Temple and Schur bounds for Mn₄ as a square with coupled diagonals

Sites 1, 4 are Mn²⁺ (s = 5/2); sites 2, 3 are Mn³⁺ (s = 2). H = Σ J Sᵢ·Sⱼ over 6 bonds (model values, cm⁻¹):
J = 12 on 2–3
J = −4 on 2–4
J = 3 on 1–4
J = −3 on 1–3
J = 2 on 1–2, 3–4
Bound E(S), the lowest energy of total spin S, and find the ground state's spin.

Bounds are rounded outwards (lower ones down, upper ones up), and the squared elements w and the terms of Schur's sum are rounded up. Errors and differences come from the printed numbers.

With S(…) summing spins, H is H₀ = −3 S₁·S₃ − 4 S₂·S₄ + 3 S(1,3)·S(2,4) plus V = −S₁·S₂ + 9 S₂·S₃ − S₃·S₄. If S(1,3) and S(2,4) have spins a and b, H₀ has Kambe's levels ε = −3 a(a+1) − 3.5 b(b+1) + 1.5 S(S+1) + 51.625. Piece by piece,
  −S₁·S₂ ≥ −(5/2)×2 = −5
  9 S₂·S₃ ≥ −9×2×(2 + 1) = −54
  −S₃·S₄ ≥ −2×(5/2) = −5
So V ≥ −5 − 54 − 5 = −64.

By Weyl, a sector's nth level is at least its nth ε − 64; ρ is this bound for n = 2. Its first Kambe state has ⟨H⟩ = η ≥ E, where each bond of V adds J × projection factors × the dot product of the groups it joins. V's squared elements w to other states follow from 6j symbols, and only nonzero ones are listed. Temple gives E ≥ η − Σw/(ρ − η) if η < ρ. The Schur complement gives E ≥ L if L < ρ and Σ w/(ε − 64 − L) ≤ η − L.

S = 0, 5 multiplets: (a, b) = (9/2, 9/2) at ε = −109.25, (7/2, 7/2) at −50.75, (5/2, 5/2) at −5.25, (3/2, 3/2) at 27.25, …
  η = −109.25 − 1×(5/9)×(4/9)×(−99/4) + 9×(4/9)×(4/9)×(−99/4) − 1×(4/9)×(5/9)×(−99/4) = −5077/36, between −141.028 and −141.027, and ρ = −114.75.
  To (7/2, 7/2) at −50.75: w = (−1 − 9 − 1)²×125/81 < 186.8
  Temple: E ≥ −141.028 − 186.8/26.277 ≥ −148.14.
  Schur: L = −146.85 works, as 186.8/32.1 ≤ 5.82 ≤ 5.822.

S = 1, 13 multiplets: (a, b) = (9/2, 9/2) at ε = −106.25, (7/2, 9/2) at −79.25, (9/2, 7/2) at −74.75, (7/2, 7/2) at −47.75, …
  η = −106.25 − 1×(5/9)×(4/9)×(−95/4) + 9×(4/9)×(4/9)×(−95/4) − 1×(4/9)×(5/9)×(−95/4), between −136.744 and −136.743, and ρ = −143.25.
  To (7/2, 9/2) at −79.25: w = (−4×1 − 4×9 + 5×1)²×110/6561 < 20.54
  To (9/2, 7/2) at −74.75: w = (−5×1 + 4×9 + 4×1)²×110/6561 < 20.54
  To (7/2, 7/2) at −47.75: w = (−1 − 9 − 1)²×9625/6561 < 177.6
  Temple fails, as η ≥ ρ.
  Schur: L = −148.09 works, as 20.54/4.84 + 20.54/9.34 + 177.6/36.34 ≤ 4.244 + 2.2 + 4.888 = 11.332 ≤ 11.346.

S = 2, 18 multiplets: (a, b) = (9/2, 9/2) at ε = −100.25, (7/2, 9/2) at −73.25, (9/2, 7/2) at −68.75, (5/2, 9/2) at −52.25, …
  η = −100.25 − 1×(5/9)×(4/9)×(−87/4) + 9×(4/9)×(4/9)×(−87/4) − 1×(4/9)×(5/9)×(−87/4), between −128.176 and −128.175, and ρ = −137.25.
  To (7/2, 9/2) at −73.25: w = (−4×1 − 4×9 + 5×1)²×35/729 < 58.82
  To (9/2, 7/2) at −68.75: w = (−5×1 + 4×9 + 4×1)²×35/729 < 58.82
  To (7/2, 7/2) at −41.75: w = (−1 − 9 − 1)²×1925/1458 < 159.8
  Temple fails, as η ≥ ρ.
  Schur: L = −144.86 works, as 58.82/7.61 + 58.82/12.11 + 159.8/39.11 ≤ 7.73 + 4.858 + 4.086 = 16.674 ≤ 16.684.

S = 3, 20 multiplets: (a, b) = (9/2, 9/2) at ε = −91.25, (7/2, 9/2) at −64.25, (9/2, 7/2) at −59.75, (5/2, 9/2) at −43.25, …
  η = −91.25 − 1×(5/9)×(4/9)×(−75/4) + 9×(4/9)×(4/9)×(−75/4) − 1×(4/9)×(5/9)×(−75/4), between −115.3241 and −115.324, and ρ = −128.25.
  To (7/2, 9/2) at −64.25: w = (−4×1 − 4×9 + 5×1)²×65/729 < 109.23
  To (9/2, 7/2) at −59.75: w = (−5×1 + 4×9 + 4×1)²×65/729 < 109.23
  To (7/2, 7/2) at −32.75: w = (−1 − 9 − 1)²×1625/1458 < 134.86
  Temple fails, as η ≥ ρ.
  Schur: L = −137.81 works, as 109.23/9.56 + 109.23/14.06 + 134.86/41.06 ≤ 11.4258 + 7.7689 + 3.2845 = 22.4792 ≤ 22.4859.

Diagonalization certifies −143.6343 ≤ E(0) ≤ −143.6342. Errors from that upper end, relative to η − E ≈ −141.027 + 143.6342 = 2.6072, with Schur and Ritz keeping the lowest Kambe states exactly:
  Weyl: ≥ −173.25 (1136%)
  Temple: ≥ −148.14 (173%)
  1 state: ≥ −146.85 (123%), ≤ −141.027 (100%)
  2 states: ≥ −143.76 (4.8%), ≤ −143.47 (6.3%)
  3 states: ≥ −143.6389 (0.18%), ≤ −143.6263 (0.30%)
  4 states: ≥ −143.6345 (0.012%), ≤ −143.6339 (0.012%)
Second-order perturbation theory, −141.027 − 186.8/58.5 ≈ −144.22, is too low by 22% of η − E.

For other spins Weyl gives E(4) ≥ −143.25 from (9/2, 9/2), E(5) ≥ −128.25 from (9/2, 9/2), E(6) ≥ −110.25 from (9/2, 9/2), and no less for the rest. That leaves S = 0, 1 and 2 open. With every sector diagonalized, E(0) ≤ −143.6342 and any other spin has E ≥ −140.087, so 0 is lowest, by at least 3.5472 cm⁻¹.